The magnetization curve of the spin-(1, ½, ½, 1) Heisenberg orthogonal-dimer chain

Each cell n ∈ ℤ has spins aₙ, bₙ, cₙ and dₙ of lengths 1, ½, ½ and 1 (ħ = 1), and

H = H₀ − h Sᶻ_total, with H₀ = Σₙ [aₙ·bₙ + aₙ·cₙ + bₙ·dₙ + cₙ·dₙ + 0.5 (bₙ·cₙ + dₙ·aₙ₊₁)].

Bound M, the ground state's Sᶻ per cell, for h ≥ 0.

Bounds on energies, M and h are rounded outwards (lower ones down, upper ones up). Widths come from the printed bounds.

Let e(h) be the ground-state energy per cell. At h = 1.8, the translates of

K = a₂·b₂ + a₂·c₂ + b₂·d₂ + c₂·d₂ + 0.5 b₂·c₂ + 0.25 d₁·a₂ + 0.25 d₂·a₃ − 1.5 aᶻ₂ − 0.3 aᶻ₃ − 1.8 bᶻ₂ − 1.8 cᶻ₂ − 0.25 dᶻ₁ − 1.55 dᶻ₂

add up to H. The lowest sectors of K begin at −4.366 for total Sᶻ = 0 (70 states), −4.514 for 1 (61), −4.599 for 2 (40) and −4.606 for 3 (19). So e(1.8) ≥ −4.606.

Below, L ≤ e comes in the same way from clusters of up to nine spins, with optimized weights. These are separate certificates, which are not printed, and L(1.8) = −4.557 improves on the bound from K. A matrix-product state with ⟨H₀⟩ ≤ ε and magnetization m (both rounded safely) gives e ≤ U = ε − hm, rounded up. Reversing all spins shows that M ≥ 0 for h > 0. A ground state at h is a trial state at h′, so (h′ − h)M ≤ U(h) − L(h′), and the best h′ on each side gives the last column. A cluster certificate proves M = 3 for h > 3.415.

h | ε | m | U | L | proved M
0 | −3.4121 | 0 | −3.4121 | −3.448 | within ±0.20
0.3 | −3.3849 | 0.1004 | −3.415 | −3.472 | 0 to 0.47
0.6 | −3.2484 | 0.4069 | −3.4925 | −3.555 | 0.07 to 0.72
0.9 | −3.0313 | 0.6968 | −3.6584 | −3.707 | 0.34 to 0.97
1.2 | −2.716 | 1 | −3.916 | −3.948 | 0.69 to 1.07
1.5 | −2.716 | 1 | −4.216 | −4.239 | 0.89 to 1.14
1.8 | −2.5695 | 1.082 | −4.5171 | −4.557 | 0.94 to 1.40
2.1 | −1.8214 | 1.4676 | −4.9033 | −4.937 | 1.15 to 1.74
2.4 | −0.8883 | 1.8801 | −5.4005 | −5.424 | 1.54 to 2.04
2.7 | −0.5983 | 2 | −5.9983 | −6.011 | 1.91 to 2.08
3 | −0.3242 | 2.0917 | −6.5993 | −6.621 | 1.96 to 2.43
3.3 | 1.2609 | 2.5958 | −7.3052 | −7.326 | 2.28 to 2.90
3.6 | 2.625 | 3 | −8.175 | −8.175 | 3

The trial states stay at m ≈ 1 (1/3 of saturation) from h = 1.2 to 1.5, but with U − L up to 0.032 there, M is held only loosely. The trial state at h = 1.2 has, averaged over n, ⟨aᶻₙ⟩ = 0.598, ⟨bᶻₙ⟩ = −0.098, ⟨cᶻₙ⟩ = −0.098, ⟨dᶻₙ⟩ = 0.598, ⟨aₙ·bₙ⟩ = −0.705, ⟨aₙ·cₙ⟩ = −0.705, ⟨bₙ·dₙ⟩ = −0.705, ⟨cₙ·dₙ⟩ = −0.705, ⟨bₙ·cₙ⟩ = 0.250 and ⟨dₙ·aₙ₊₁⟩ = −0.040.

At h = 1.5, the rows 1.2 and 1.8 give (−3.948 + 4.216)/0.3 ≤ M ≤ (−4.216 + 4.557)/0.3. That interval depends on the cluster (a run of sites in the order a₁, b₁, c₁, d₁, a₂, …) as follows.

best of up to three clusters of each length, by the sum of both L | L(1.2) | L(1.8) | M(1.5) | width, as a part of saturation | time
a₁…a₂ | −4.072 | −4.666 | 0.48 to 1.50 | 34% | 0.05 s
a₁…b₂ | −4.034 | −4.647 | 0.60 to 1.44 | 28% | 0.09 s
c₁…a₃ | −3.988 | −4.598 | 0.76 to 1.28 | 17% | 0.2 s
a₁…d₂ | −3.967 | −4.567 | 0.83 to 1.17 | 11% | 0.3 s
first table (up to 9 spins) | −3.948 | −4.557 | 0.89 to 1.14 | 8.3% | 2 s

The rounded table can't prove an exactly flat plateau, but it limits how wide one can be. A state of magnetization M has ⟨H₀⟩ ≥ L + hM for every row of the first table. To be a ground state it must lie at or below every trial energy, which is possible only between the fields listed here for chosen values of M.

M | ⟨H₀⟩ ≥ | lowest h | highest h
0 | −3.448 | 0 | (−3.2484 + 3.448)/0.4069 ≤ 0.50
1 | −2.739 | (−2.739 + 3.0313)/(1 − 0.6968) ≥ 0.96 | (−1.8214 + 2.739)/(1.4676 − 1) ≤ 1.97
2 | −0.611 | (−0.611 + 0.8883)/(2 − 1.8801) ≥ 2.31 | (−0.3242 + 0.611)/(2.0917 − 2) ≤ 3.13